28 free fermions in a floor plan of twelve rectangles

A · · B C
D E F G H
I J K L ·

The lettered columns are 3, 1, 1, 1 and 1 wide, and the rows, from the top, 1, 1 and 2 high. Spinless fermions fill the lowest 28 levels λₙ of the continuum −∇² in their union, which has hard walls. Bound each level and the total energy. How sharp is Yang's inequality?

Bounds are rounded outwards (lower ones down, upper ones up). Gaps and percentages come from the printed bounds.

With area 24, the Li–Yau bound on the sum is 2π×28²/24 ≥ 205.2. Cutting the region into rectangles, and freeing each side that isn't entirely wall, lowers every level. A rectangle's levels are π² times the sum of (half-waves/length)² along x and y:

piece | size | hard on | levels/π²
ADI | 3×4 | left, bottom, top | (1/6)² + (1/4)² = 13/144; (1/6)² + (1/2)² = 5/18; (1/2)² + (1/4)² = 5/16; (1/2)² + (1/2)² = 1/2; (1/6)² + (3/4)² = 85/144; (5/6)² + (1/4)² = 109/144; (1/2)² + (3/4)² = 13/16; (5/6)² + (1/2)² = 17/18; (1/6)² + 1 = 37/36; (1/2)² + 1 = 5/4; (5/6)² + (3/4)² = 181/144; (7/6)² + (1/4)² = 205/144; (1/6)² + (5/4)² = 229/144; (7/6)² + (1/2)² = 29/18; too high: (5/6)² + 1 = 61/36
BCGH | 2×2 | right, top | (1/4)² + (1/4)² = 1/8; (1/4)² + (3/4)² = 5/8; (3/4)² + (1/4)² = 5/8; (3/4)² + (3/4)² = 9/8; too high: (1/4)² + (5/4)² = 13/8
EFJK | 2×3 | bottom, top | 0 + (1/3)² = 1/9; (1/2)² + (1/3)² = 13/36; 0 + (2/3)² = 4/9; (1/2)² + (2/3)² = 25/36; 0 + 1 = 1; 1 + (1/3)² = 10/9; (1/2)² + 1 = 5/4; 1 + (2/3)² = 13/9; too high: 0 + (4/3)² = 16/9
L | 1×2 | right, bottom | (1/2)² + (1/4)² = 5/16; (1/2)² + (3/4)² = 13/16; too high: (1/2)² + (5/4)² = 29/16

Hard partitions raise every level:

piece | size | levels/π²
A | 3×1 | (1/3)² + 1 = 10/9; (2/3)² + 1 = 13/9; 1 + 1 = 2; too high: (4/3)² + 1 = 25/9
B | 1×1 | 1 + 1 = 2; too high: 1 + 2² = 5
CH | 1×2 | 1 + (1/2)² = 5/4; 1 + 1 = 2; too high: 1 + (3/2)² = 13/4
DEFGIJKL | 6×3 | (1/6)² + (1/3)² = 5/36; (1/3)² + (1/3)² = 2/9; (1/2)² + (1/3)² = 13/36; (1/6)² + (2/3)² = 17/36; (1/3)² + (2/3)² = 5/9; (2/3)² + (1/3)² = 5/9; (1/2)² + (2/3)² = 25/36; (5/6)² + (1/3)² = 29/36; (2/3)² + (2/3)² = 8/9; (1/6)² + 1 = 37/36; (1/3)² + 1 = 10/9; 1 + (1/3)² = 10/9; (5/6)² + (2/3)² = 41/36; (1/2)² + 1 = 5/4; (2/3)² + 1 = 13/9; 1 + (2/3)² = 13/9; (7/6)² + (1/3)² = 53/36; (5/6)² + 1 = 61/36; (1/6)² + (4/3)² = 65/36; (7/6)² + (2/3)² = 65/36; (1/3)² + (4/3)² = 17/9; (4/3)² + (1/3)² = 17/9; 1 + 1 = 2; too high: (1/2)² + (4/3)² = 73/36

Crouzeix–Raviart levels μₙ on triangles of diameter at most h give 1/λₙ ≤ 1/μₙ + (0.1893h)² (Liu). This proves λ₃₃ ≥ 21, which lets the Lehmann–Goerisch method turn 32 piecewise polynomial Ritz functions into lower bounds. Level by level, there are four lower bounds and two upper ones:

n | ≥ cut | ≥ enclosing 7×4 box | ≥ Liu | ≥ Lehmann | ≤ Ritz | ≤ partitioned
1 | 0.89 | 0.81 | 1.16 | 1.1685 | 1.1686 | 1.38
2 | 1.09 | 1.42 | 1.92 | 1.9289 | 1.9290 | 2.20
3 | 1.23 | 2.42 | 3.09 | 3.1145 | 3.1146 | 3.57
4 | 2.74 | 2.66 | 3.49 | 3.5118 | 3.5120 | 4.67
5 | 3.08 | 3.27 | 4.17 | 4.2119 | 4.2120 | 5.49
6 | 3.08 | 3.83 | 5.02 | 5.0577 | 5.0579 | 5.49
7 | 3.56 | 4.28 | 5.24 | 5.2737 | 5.2738 | 6.86
8 | 4.38 | 5.65 | 6.17 | 6.2127 | 6.2129 | 7.96
9 | 4.93 | 5.69 | 6.52 | 6.5716 | 6.5717 | 8.78
10 | 5.82 | 5.75 | 7.47 | 7.5295 | 7.5296 | 10.15
11 | 6.16 | 6.35 | 7.89 | 7.9626 | 7.9627 | 10.97
12 | 6.16 | 7.36 | 9.28 | 9.3736 | 9.3737 | 10.97
13 | 6.85 | 7.50 | 9.89 | 10.0115 | 10.0116 | 10.97
14 | 7.47 | 7.86 | 10.39 | 10.5211 | 10.5213 | 11.25
15 | 8.01 | 8.77 | 10.69 | 10.8087 | 10.8088 | 12.34
16 | 8.01 | 9.71 | 10.79 | 10.9301 | 10.9303 | 12.34
17 | 9.32 | 10.07 | 11.64 | 11.7952 | 11.7954 | 14.26
18 | 9.86 | 10.48 | 11.97 | 12.1494 | 12.1496 | 14.26
19 | 10.14 | 10.58 | 12.81 | 12.9798 | 12.9800 | 14.26
20 | 10.96 | 10.67 | 13.18 | 13.3629 | 13.3632 | 14.54
21 | 11.10 | 11.68 | 14.12 | 14.3334 | 14.3337 | 16.73
22 | 12.33 | 12.33 | 14.54 | 14.7618 | 14.7621 | 17.83
23 | 12.33 | 12.80 | 15.43 | 15.6671 | 15.6679 | 17.83
24 | 12.40 | 13.09 | 16.02 | 16.2854 | 16.2861 | 18.65
25 | 14.05 | 13.50 | 16.51 | 16.7986 | 16.7999 | 18.65
26 | 14.25 | 14.90 | 17.34 | 17.6571 | 17.6597 | 19.74
27 | 15.69 | 15.35 | 17.82 | 18.1783 | 18.1825 | 19.74
28 | 15.90 | 15.42 | 18.01 | 18.3741 | 18.3765 | 19.74

Below, bracketing sums the cut and partitioned columns, and the finer Liu row and the last row sum theirs. The other rows are separate runs. Rows with a polynomial degree use Lehmann–Goerisch and Ritz, on meshes that are plain or graded towards the re-entrant corners. Liu's totals are compared with the last upper bound.

method | size | total ≥ | total ≤ | gap/upper | time
bracketing | 4 and 4 pieces | 221 | 332 | 33% | –
Liu, h = 0.56 | 586 edges | 236.7 | – | 17% | 90 ms
Liu, h = 0.14 | 9688 edges | 282.5 | – | 1.4% | 1.8 s
degree 2 | 179 functions | no bound, as Ritz value 32 is 24.36 | 304.8 | – | 10 ms
degree 3 | 421 functions | no bound, as Ritz value 32 is 21.03 | 288.2 | – | 20 ms
degree 3, graded | 727 functions | 263 | 288 | 8.7% | 80 ms
degree 5, graded | 2951 functions | 286.531 | 286.548 | 0.0059% | 0.3 s

In the plane, Yang's second inequality limits each level to three times the mean of those before it. For n = 2 to 28, the Ritz values make that at most 3.51, 4.65, 6.22, 7.30, 8.37, 9.50, 10.5, 11.5, 12.4, 13.4, 14.4, 15.5, 16.6, 17.7, 18.7, 19.6, 20.5, 21.4, 22.3, 23.2, 24.2, 25.1, 26.0, 27.0, 27.9, 28.9, 29.8. It comes closest at n = 3, where Lehmann's bound is 67% of the limit.